A few dressed operators in place of all of T1 and T2: 8 electrons in 8 orbitals of iminoborane with its N–B–H3 angle at 145°

Iminoborane (BH₂N, SMILES B=N), with its N–B–H3 angle set to 145°. It lies in the xy plane. Bond lengths in Å: B–N 1.24; B–H3 1.14; N–H4 0.99. We keep 8 electrons in 8 atom-centred combinations of RHF/6-31G orbitals, and freeze the other 6. They are 1 = sp(N→H4), 2 = s(H4), 3 = sp(B→H3), 4 = s(H3), 5 = pz(B), 6 = pz(N), 7 = p(B), 8 = p(N).

H = Σ h_pq E_pq + ½ Σ (pq|rs)(E_pq E_rs − δ_qr E_ps), where E_pq = a_p†a_q + b_p†b_q, and a and b annihilate up and down electrons. Our bounds are for this finite model, defined by these rounded integrals, with h_pq = h_qp, (pq|rs) = (qp|rs) = (rs|pq) and all others zero. Repulsion integrals under 5 were replaced by their mean field. All energies are in millihartree.
h11 = −4013, h22 = −2629, h33 = −2610, h44 = −2183, h55 = −2615, h66 = −3632, h77 = −2596, h88 = −3633, h12 = −438, h13 = 11, h14 = 14, h17 = −18, h18 = 4, h23 = 14, h24 = −34, h27 = 3, h28 = 2, h34 = −415, h37 = −54, h38 = −23, h47 = −59, h48 = −2, h56 = −89, h78 = −86
(11|11) = 972, (11|22) = 540, (11|33) = 269, (11|44) = 203, (11|55) = 304, (11|66) = 729, (11|77) = 305, (11|88) = 732, (22|22) = 810, (22|33) = 189, (22|44) = 154, (22|55) = 209, (22|66) = 414, (22|77) = 209, (22|88) = 415, (33|33) = 665, (33|44) = 476, (33|55) = 505, (33|66) = 293, (33|77) = 498, (33|88) = 293, (44|44) = 877, (44|55) = 351, (44|66) = 218, (44|77) = 343, (44|88) = 220, (55|55) = 498, (55|66) = 335, (55|77) = 447, (55|88) = 326, (66|66) = 725, (66|77) = 326, (66|88) = 652, (77|77) = 510, (77|88) = 335, (88|88) = 730
(12|12) = 15, (16|16) = 89, (18|18) = 90, (26|26) = 6, (28|28) = 6, (34|34) = 10, (35|35) = 75, (37|37) = 66, (47|47) = 7, (56|56) = 6, (57|57) = 28, (68|68) = 37, (78|78) = 6
(11|12) = −7, (11|13) = 7, (11|23) = −7, (11|34) = −6, (11|37) = 23, (11|38) = −13, (11|47) = −13, (11|48) = 15, (11|56) = −27, (11|78) = −29, (22|12) = 24, (22|23) = −10, (22|24) = −6, (22|37) = 12, (22|38) = −5, (22|47) = −6, (22|48) = 5, (22|56) = −6, (22|78) = −7, (33|23) = 15, (33|34) = 5, (33|38) = −7, (33|47) = 7, (33|56) = −11, (33|78) = −11, (44|23) = 10, (44|34) = −7, (44|37) = 23, (44|38) = −8, (44|47) = 30, (44|48) = 7, (44|56) = −9, (44|78) = −7, (55|23) = 8, (55|37) = 6, (66|12) = −14, (66|13) = 5, (66|23) = −5, (66|34) = −6, (66|37) = 24, (66|38) = −8, (66|47) = −13, (66|48) = 11, (66|56) = −14, (66|78) = −15, (77|23) = 8, (77|34) = −6, (77|37) = −8, (77|47) = −8, (88|12) = −14, (88|13) = 5, (88|23) = −5, (88|34) = −6, (88|37) = 27, (88|38) = −8, (88|47) = −14, (88|48) = 12, (88|56) = −13, (88|78) = −17
(15|16) = −11, (15|35) = −6, (16|26) = 5, (16|35) = 5, (17|18) = −11, (17|37) = −5, (18|28) = 5, (35|36) = −8, (35|57) = −8, (37|38) = −6, (37|47) = 5, (57|68) = 5

Can we bound the energy E of the lowest singlet to within 2 with a few well-chosen sums of cubic operators? The variational 2-RDM (two-electron reduced density matrix) lower bound, or bootstrap, is a semidefinite program. Its unknowns are the one- and two-body moments (expectation values), and it minimizes ⟨H⟩ under conditions that the true state meets. The moments that it finds, the minimizer, need not be those of any state. They can be taken real, and averaged over spin rotations and the changes of orbitals' signs that leave H unchanged. We start with the sum rules ⟨N⟩ = 8, ⟨E_pq N⟩ = 8⟨E_pq⟩ and ⟨S²⟩ = 0, and with ⟨O†O⟩ ≥ 0 for every O that removes two electrons (the P condition), adds two (Q) or moves one (G). The three-index conditions T1 and T2 are large, so we impose them only on a few chosen operators, such as eigenvectors of their matrices at the current minimizer. Each can give a separate inequality, or a row of a small matrix, which covers their combinations too. At each step we try further conditions, shortlist them by their results, and from that list keep the cheapest that meets the target, or else the cheapest that gains at least two thirds as much as the best.

For orbital 1, say, α1 = a1†a1, β1 = b1†b1, α1′ = 1 − α1, n1 = E11, m1 = 2 − n1, q1 = n1 − 1, S1 is its spin, and s1 projects on single occupation. A configuration lists the number of electrons in each orbital. The upper bound comes from a trial state, here the lowest singlet eigenvector, at −16021.33. Its main configurations, with their weights rounded down, are 11110211 9.1%, 11111102 7.9%, 11111111 6.9%, 20110211 5.9%, 20111111 5.6%, 20111102 5.2%. Numbers are computed in floating point unless they are called proved. Proved bounds are rounded outwards. Unproved energies and gains can be off by 1 in their last digit, as we round them so that they add up. Working uses the printed numbers, an expectation value given without working uses the unrounded moments, and a 0 may be a small number rounded.

Step 1. P, Q and G give −16032.57, which leaves a gap of 11.24. We show a few of the moments, rounded, in units of 10⁻⁴. We mostly pick ones that differ a lot from the trial state's, or that a test below depends on.
moment | meaning | trial state | minimizer
S1·S2 | spin correlation of sp(N→H4) and s(H4) | −3962 | −4069
S3·S5 | spin correlation of sp(B→H3) and pz(B) | 149 | 256
S3·S6 | spin correlation of sp(B→H3) and pz(N) | −160 | −263
S4·S6 | spin correlation of s(H3) and pz(N) | 147 | 233
E53² | a pair from sp(B→H3) to pz(B) | −138 | −258
E61² | a pair from sp(N→H4) to pz(N) | −69 | −149
E65q1 | an electron from pz(B) to pz(N), times excess electrons in sp(N→H4) | 2475 | 2421
Against the trial state, the minimizer changes the terms of H that move no electrons by −18.1. Among the others, it saves most on moving a pair from sp(B→H3) to pz(B) (−0.9), then a pair from sp(N→H4) to pz(N) (−0.7), then a pair from sp(B→H3) to p(B) (−0.7).

Erdahl's T1 condition is ⟨O†O + OO†⟩ ≥ 0 for any sum O of products of three annihilators. The three-body terms cancel. T2 is like T1, but for products of a creator followed by two annihilators.
We count one eigenvector for each spin multiplet, and mark the quartets with a star. T1's lowest eigenvalues are −66, −65, −62, −52, −48, −47, −45, −42, −41, −39. T2's lowest eigenvalues are −92, −91, −88, −86, −76, −74, −73, −72, −69, −68.

To find the numbered tests, we scan thousands of simple three-index inequalities at the minimizer, and pick a few that it breaks, favouring short ones with a large estimated gain.

(1) This tests the amplitude for moving an electron from pz(B) to pz(N) with the T2 operators u = b5†a1a2, v = b6†a1a2 and w = b5†a1a4, writing (u,v) for ⟨u†v + vu†⟩.
(u,u) = ⟨α1α2β5′ + α1′α2′β5⟩ = ⟨¼ + ¼ q1q2 − ¼ q1q5 − ¼ q2q5 + ⅓ S1·S2 + ⅓ S1·S5 + ⅓ S2·S5⟩ = 1
(v,v) = ⟨α1α2β6′ + α1′α2′β6⟩ = ⟨¼ + ¼ q1q2 − ¼ q1q6 − ¼ q2q6 + ⅓ S1·S2 + ⅓ S1·S6 + ⅓ S2·S6⟩ = 29
(w,w) = ⟨α1α4β5′ + α1′α4′β5⟩ = ⟨¼ + ¼ q1q4 − ¼ q1q5 − ¼ q4q5 + ⅓ S1·S4 + ⅓ S1·S5 + ⅓ S4·S5⟩ = 2534
(u,v) = ⟨b6†b5 − b6†b5α1 − b6†b5α2⟩ = ⟨−⅙ E65 − ⅓ E65q1 − ⅓ E65q2 − ⅙ E15E61 − ⅙ E25E62⟩ = 22
(u,w) = ⟨a4†a2α1 − a4†a2β5⟩ = ⟨−⅙ E42 + ⅙ E42q1 − ⅓ E42q5 − ⅙ E12E41 − ⅙ E52E45⟩ = 102
(v,w) = ⟨−a4†b6†b5a2⟩ = ⟨−⅓ E42E65 − ⅙ E62E45⟩ = −167
For O = 11u − 8v − w, (O,O) = 121(1) + 64(29) + 2534 − 176(22) − 22(102) + 16(−167) = −4277, which is impossible. The trial state gives 2089.

T2′ extends T2 by letting each of its two squares add its own single annihilators, on any of the same orbitals, to O. Three sets in braces give the orbitals for each of O's three factors. Eigenvectors halfway to the trial state are taken at the mean of its moments and the minimizer's.
A condition's cost is its number of Lagrange multipliers: one for an equation or inequality, and r(r + 1)/2 for each spin block with r rows, which makes 6304 for P, Q and G. Its gain is the rise in the bound when we add it and solve again.
To search for good orbitals for a type of condition, we estimate the gains of many choices, solve with up to three of the most promising, and list the best. Other candidates may just take the orbitals of a numbered test. In all we solve with 12 conditions, and list 11.
condition | cost | gain
lowest T1 eigenvector | 1 | 0.70
(1) with any coefficients | 6 | 0.16
8 lowest T1 eigenvectors as separate inequalities | 8 | 1.96
8 lowest T2 eigenvectors as separate inequalities | 8 | 1.89
16 lowest T2 eigenvectors as separate inequalities | 16 | 2.25
8 lowest T1 eigenvectors as one matrix | 36 | 2.20
8 lowest T1 eigenvectors halfway to the trial state as one matrix | 36 | 2.59
8 lowest T2 eigenvectors as one matrix | 36 | 2.08
8 lowest T2 eigenvectors halfway to the trial state as one matrix | 36 | 3.26
T1 on {3}{2,4,7}{4,7,8} | 126 | 0.32
T2′ on the commutators [H, a_p] | 300 | 0.00
We keep the 16 lowest T2 eigenvectors as separate inequalities, and the gap falls to 8.99.

Step 2.
moment | meaning | trial state | minimizer
s6 | pz(N) singly occupied | 4990 | 5051
S1·S6 | spin correlation of sp(N→H4) and pz(N) | 151 | 221
S3·S5 | spin correlation of sp(B→H3) and pz(B) | 149 | 218
E61² | a pair from sp(N→H4) to pz(N) | −69 | −138
E65n6 | an electron from pz(B) to pz(N), times electrons in pz(N) | 6453 | 6372

T1's lowest eigenvalues are −42, −38, −37, −30, −29, −27, −26, −25, −24, −22. T2's lowest eigenvalues are −56, −55, −54, −49, −48, −46, −44, −43, −43, −42.

(2) This tests the amplitude for moving a pair from s(H4) to pz(N) with the T1 operators u = a5a6b6, v = a5b5a6 and w = a2b2a5.
(u,u) = ⟨α5α6β6 + α5′α6′β6′⟩ = ⟨½ − ½ s6 + ½ q5q6⟩ = 5000 − ½(5051) + ½(−4952) = −1.5, which is already impossible
(v,v) = ⟨α5β5α6 + α5′β5′α6′⟩ = ⟨½ − ½ s5 + ½ q5q6⟩ = 5000 − ½(5042) + ½(−4952) = 3
(w,w) = ⟨α2β2α5 + α2′β2′α5′⟩ = ⟨½ − ½ s2 + ½ q2q5⟩ = 5000 − ½(5436) + ½(941) = 2752.5
(u,v) = ⟨b6†b5 − b6†b5α5 − b6†b5α6⟩ = ⟨−½ E65n6 + ½ E65m5⟩ = −½(6372) + ½(6385) = 6.5
(u,w) = ⟨a6†b6†b2a2⟩ = ⟨½ E62²⟩ = ½(−176) = −88
(v,w) = ⟨−a6†b5†b2a2⟩ = ⟨−½ E52E62⟩ = −½(−21) = 10.5
For O = 20u − 12v + w, (O,O) = 400(−1.5) + 144(3) + 2752.5 − 480(6.5) + 40(−88) − 24(10.5) = −4307.5, which is impossible. The trial state gives 6167. Mixing in 4307.5/10474.5 ≈ 41% of the trial state would repair it, so alone it can close at most that much of the gap.

condition | cost | gain
(2) alone | 1 | 0.02
8 lowest T1 eigenvectors as separate inequalities | 8 | 0.67
8 lowest T2 eigenvectors as separate inequalities | 8 | 0.68
16 lowest T1 eigenvectors as separate inequalities | 16 | 0.77
16 lowest T2 eigenvectors as separate inequalities | 16 | 0.79
8 lowest T1 eigenvectors as one matrix | 36 | 0.75
8 lowest T1 eigenvectors halfway to the trial state as one matrix | 36 | 1.09
8 lowest T2 eigenvectors as one matrix | 36 | 0.80
T2 on {1,7,8}†{2}{1,2,3} | 141 | 0.14
8 lowest T2 eigenvectors in one matrix with those kept | 300 | 1.52
We keep the 8 lowest T1 eigenvectors halfway to the trial state as one matrix, and the gap falls to 7.90.

Step 3.
moment | meaning | trial state | minimizer
S1·S6 | spin correlation of sp(N→H4) and pz(N) | 151 | 224
S1·S7 | spin correlation of sp(N→H4) and p(B) | −182 | −250
S2·S8 | spin correlation of s(H4) and p(N) | −181 | −253
S4·S7 | spin correlation of s(H3) and p(B) | −164 | −228
E74 | an electron from s(H3) to p(B) | 194 | 223

T1's lowest eigenvalues are −37, −34, −34, −29, −28, −27, −25, −23, −23, −22. T2's lowest eigenvalues are −50, −48, −45, −44, −43, −43, −40, −39, −39, −39. The lowest eigenvector of T2 begins 0.31 a7†b7a7 + 0.22 a2†a7b1 + 0.22 a1†a7b2 + 0.21 a1†a7b1 − 0.19 a1†a8b2. These terms carry 27% of its weight, and on their own give ⟨O†O + OO†⟩ = 343, so the small terms are what makes it negative.

(3) This tests the amplitude for moving two electrons from sp(N→H4) and s(H4) to sp(B→H3) and s(H3) with the T1 operators u = a1a2a7 and v = a3a4a7.
(u,u) = ⟨α1α2α7 + α1′α2′α7′⟩ = ⟨¼ + ¼ q1q2 + ¼ q1q7 + ¼ q2q7 + ⅓ S1·S2 + ⅓ S1·S7 + ⅓ S2·S7⟩ = 2500 + ¼(−4574) + ¼(−777) + ¼(770) + ⅓(−4016) + ⅓(−250) + ⅓(223) ≈ 7.1
(v,v) = ⟨α3α4α7 + α3′α4′α7′⟩ = ⟨¼ + ¼ q3q4 + ¼ q3q7 + ¼ q4q7 + ⅓ S3·S4 + ⅓ S3·S7 + ⅓ S4·S7⟩ = 2500 + ¼(−4069) + ¼(−315) + ¼(283) + ⅓(−4371) + ⅓(203) + ⅓(−228) ≈ 9.4
(u,v) = ⟨a3†a4†a2a1⟩ = ⟨⅙ E31E42 − ⅙ E41E32⟩ = ⅙(−40) − ⅙(34) ≈ −12.3
For O = u + v, (O,O) = 7.1 + 9.4 + 2(−12.3) = −8.1, which is impossible. The trial state gives 13.2. So alone it can close at most 8.1/21.3 ≈ 38% of the gap.

We solve with 11 conditions, and list 10.
condition | cost | gain
lowest T2 eigenvector | 1 | 0.49
(3) alone | 1 | 0.03
8 lowest T1 eigenvectors as separate inequalities | 8 | 0.59
8 lowest T2 eigenvectors as separate inequalities | 8 | 0.82
8 lowest T1 eigenvectors as one matrix | 36 | 0.69
8 lowest T1 eigenvectors halfway to the trial state as one matrix | 36 | 0.87
8 lowest T2 eigenvectors as one matrix | 36 | 0.96
8 lowest T1 eigenvectors in one matrix with those kept | 136 | 0.82
T1 on {1,2}{2,8}{2,3,7} | 199 | 0.26
8 lowest T2 eigenvectors in one matrix with those kept | 300 | 1.40
We keep the 8 lowest T2 eigenvectors as one matrix, and the gap falls to 6.94.

Step 4. The unit is now 10⁻⁵.
moment | meaning | trial state | minimizer
q4q8 | excess electrons in s(H3) times excess electrons in p(N) | −2494 | −3089
S3·S5 | spin correlation of sp(B→H3) and pz(B) | 1495 | 2191
S3·S6 | spin correlation of sp(B→H3) and pz(N) | −1605 | −2271
S3·S8 | spin correlation of sp(B→H3) and p(N) | −1679 | −2252
E74 | an electron from s(H3) to p(B) | 1940 | 2237
Against the trial state, the minimizer changes the terms of H that move no electrons by −11.7. Among the others, it saves most on moving an electron from s(H3) to p(B) (−0.6), then a pair from sp(N→H4) to p(N) (−0.6), then a pair from sp(N→H4) to pz(N) (−0.5).

T1's lowest eigenvalues are −281, −243, −241, −215, −209, −200, −186, −170, −164, −156. T2's lowest eigenvalues are −357, −348, −330, −328, −327, −322, −314, −309, −292, −289. The lowest eigenvector of T2 begins 0.31 a3†a5b3 + 0.21 b6†b4b3 + 0.21 a4†a5b4 + 0.18 a4†a6b3 − 0.18 a3†b5a3. These terms carry 25% of its weight, and on their own give ⟨O†O + OO†⟩ = 1841.

(4) This tests the amplitude for moving an electron from sp(B→H3) to p(B) with the T1 operators u = a3a4a8, v = a1a2a8 and w = a4a7a8.
(u,u) = ⟨α3α4α8 + α3′α4′α8′⟩ = ⟨¼ + ¼ q3q4 + ¼ q3q8 + ¼ q4q8 + ⅓ S3·S4 + ⅓ S3·S8 + ⅓ S4·S8⟩ = 107
(v,v) = ⟨α1α2α8 + α1′α2′α8′⟩ = ⟨¼ + ¼ q1q2 + ¼ q1q8 + ¼ q2q8 + ⅓ S1·S2 + ⅓ S1·S8 + ⅓ S2·S8⟩ = 66
(w,w) = ⟨α4α7α8 + α4′α7′α8′⟩ = ⟨¼ + ¼ q4q7 + ¼ q4q8 + ¼ q7q8 + ⅓ S4·S7 + ⅓ S4·S8 + ⅓ S7·S8⟩ = 234
(u,v) = ⟨a3†a4†a2a1⟩ = ⟨⅙ E31E42 − ⅙ E41E32⟩ = −115
(u,w) = ⟨a7†a3 − a7†a3α4 − a7†a3α8⟩ = ⟨⅙ E73 − ⅙ E73q4 − ⅙ E73q8 + ⅙ E43E74 + ⅙ E83E78⟩ = 183
(v,w) = ⟨a4†a7†a2a1⟩ = ⟨⅙ E41E72 − ⅙ E71E42⟩ = −37
For O = 4u + 3v − 2w, (O,O) = 16(107) + 9(66) + 4(234) + 24(−115) − 16(183) − 12(−37) = −2002, which is impossible. The trial state gives 1375. So alone it can close at most 2002/3377 ≈ 59% of the gap.

We solve with 11 conditions, and list 10.
condition | cost | gain
lowest T1 eigenvector | 1 | 0.16
lowest T2 eigenvector | 1 | 0.20
(4) alone | 1 | 0.04
8 lowest T1 eigenvectors as separate inequalities | 8 | 0.51
8 lowest T2 eigenvectors as separate inequalities | 8 | 0.61
8 lowest T1 eigenvectors as one matrix | 36 | 0.58
8 lowest T2 eigenvectors as one matrix | 36 | 0.70
T2 on {3,4}†{1}{1,2,3,8} | 126 | 0.06
8 lowest T1 eigenvectors in one matrix with those kept | 136 | 0.72
8 lowest T2 eigenvectors in one matrix with those kept | 528 | 1.22
We keep the 8 lowest T2 eigenvectors in one matrix with those kept, and the gap falls to 5.72.

Step 5. The unit is now 10⁻⁴.
moment | meaning | trial state | minimizer
S1·S7 | spin correlation of sp(N→H4) and p(B) | −182 | −214
S3·S8 | spin correlation of sp(B→H3) and p(N) | −168 | −208
S4·S7 | spin correlation of s(H3) and p(B) | −164 | −205
E61² | a pair from sp(N→H4) to pz(N) | −69 | −132
E51E62 | electrons from sp(N→H4) to pz(B) and from s(H4) to pz(N) | 108 | 208

T1's lowest eigenvalues are −21, −18, −18, −17, −15, −15, −14, −13, −13, −12. T2's lowest eigenvalues are −28, −26, −26, −25, −24, −24, −24, −22, −22, −22. The lowest eigenvector of T2 begins 0.33 a6†b1a1 − 0.30 a5†a2b1 − 0.28 b5†b2b1 + 0.27 a5†b2a2 − 0.25 a6†b6a6. These terms carry 41% of its weight, and on their own give ⟨O†O + OO†⟩ = 641.

(5) This tests the amplitude for moving an electron from s(H4) to sp(B→H3) with the T1 operators u = a1a2a7, v = a5a6a7 and w = a1a3a7.
(u,u) = ⟨α1α2α7 + α1′α2′α7′⟩ = ⟨¼ + ¼ q1q2 + ¼ q1q7 + ¼ q2q7 + ⅓ S1·S2 + ⅓ S1·S7 + ⅓ S2·S7⟩ = 6
(v,v) = ⟨α5α6α7 + α5′α6′α7′⟩ = ⟨¼ + ¼ q5q6 + ¼ q5q7 + ¼ q6q7 + ⅓ S5·S6 + ⅓ S5·S7 + ⅓ S6·S7⟩ = 11
(w,w) = ⟨α1α3α7 + α1′α3′α7′⟩ = ⟨¼ + ¼ q1q3 + ¼ q1q7 + ¼ q3q7 + ⅓ S1·S3 + ⅓ S1·S7 + ⅓ S3·S7⟩ = 2203
(u,v) = ⟨a5†a6†a2a1⟩ = ⟨⅙ E51E62 − ⅙ E61E52⟩ = 6
(u,w) = ⟨−a3†a2 + a3†a2α1 + a3†a2α7⟩ = ⟨−⅙ E32 + ⅙ E32q1 + ⅙ E32q7 − ⅙ E12E31 − ⅙ E72E37⟩ = 145
(v,w) = ⟨a5†a6†a3a1⟩ = ⟨⅙ E51E63 − ⅙ E61E53⟩ = 2
For O = 15u − 5v − w, (O,O) = 225(6) + 25(11) + 2203 − 150(6) − 30(145) + 10(2) = −1402, which is impossible. The trial state gives 961.

We solve with 11 conditions, and list 10.
condition | cost | gain
(5) with any coefficients | 6 | 0.05
8 lowest T1 eigenvectors as separate inequalities | 8 | 0.39
8 lowest T2 eigenvectors as separate inequalities | 8 | 0.51
16 lowest T1 eigenvectors as separate inequalities | 16 | 0.53
8 lowest T1 eigenvectors as one matrix | 36 | 0.44
8 lowest T2 eigenvectors as one matrix | 36 | 0.61
T1 on {4}{1,2}{1,4,8} | 51 | 0.04
8 lowest T1 eigenvectors in one matrix with those kept | 136 | 0.59
16 lowest T2 eigenvectors as one matrix | 136 | 0.82
8 lowest T2 eigenvectors in one matrix with those kept | 820 | 0.83
We keep the 8 lowest T2 eigenvectors as one matrix, and the gap falls to 5.11.

Step 6.
moment | meaning | trial state | minimizer
S3·S5 | spin correlation of sp(B→H3) and pz(B) | 149 | 185
S3·S6 | spin correlation of sp(B→H3) and pz(N) | −160 | −197
S3·S7 | spin correlation of sp(B→H3) and p(B) | 148 | 184
E74 | an electron from s(H3) to p(B) | 194 | 216
E61² | a pair from sp(N→H4) to pz(N) | −69 | −110

T1's lowest eigenvalues are −16, −14, −13, −12, −12, −12, −10, −9.2, −9.2, −8.5. T2's lowest eigenvalues are −24, −22, −21, −20, −20, −19, −18, −18, −17, −17. The lowest eigenvector of T2 begins 0.35 b8†b2b1 + 0.27 a8†b2a1 − 0.21 a8†b1a1 + 0.16 b7†b2b1 + 0.15 a8†b2a2. These terms carry 29% of its weight, and on their own give ⟨O†O + OO†⟩ = 91.

We solve with 10 conditions, and list 9.
condition | cost | gain
lowest T1 eigenvector | 1 | 0.07
8 lowest T1 eigenvectors as separate inequalities | 8 | 0.23
8 lowest T2 eigenvectors as separate inequalities | 8 | 0.29
8 lowest T1 eigenvectors as one matrix | 36 | 0.27
8 lowest T2 eigenvectors as one matrix | 36 | 0.32
8 lowest T2 eigenvectors halfway to the trial state as one matrix | 36 | 0.45
8 lowest T1 eigenvectors in one matrix with those kept | 136 | 0.37
T1 on {1}{1,2,7,8}{2,4,7,8} | 211 | 0.06
8 lowest T2 eigenvectors in one matrix with those kept | 1176 | 0.67
We keep the 8 lowest T2 eigenvectors halfway to the trial state as one matrix, and the gap falls to 4.66.

We stop here, at our limit of six steps.

These six additions cost 688, and fall short of the target. Leaving out each addition in turn would lose 0.00, 0.77, 0.00, 1.51, 0.81 and 0.45. For comparison, P, Q and G would leave 4.08 with all of T1 at a cost of 15792, or 0.61 with all of T2′ at a cost of 164856.

For the conditions that we kept, the Lagrange multipliers write H as a constant plus terms with nonnegative expectation values (a sum-of-squares certificate, too long to print). Rounding them and the trial state, checking in exact arithmetic and rounding the result outwards proves −16025.99 ≤ E ≤ −16021.32.
Evaluating the certificate in the trial state shows where the remaining gap is, rounded so as to add up: 0.42 in P, 0.33 in Q, 1.79 in G, 0.26 in step 2's addition, 1.23 in step 4's addition, 0.47 in step 5's addition and 0.16 in step 6's addition. The other conditions have under 0.01 each.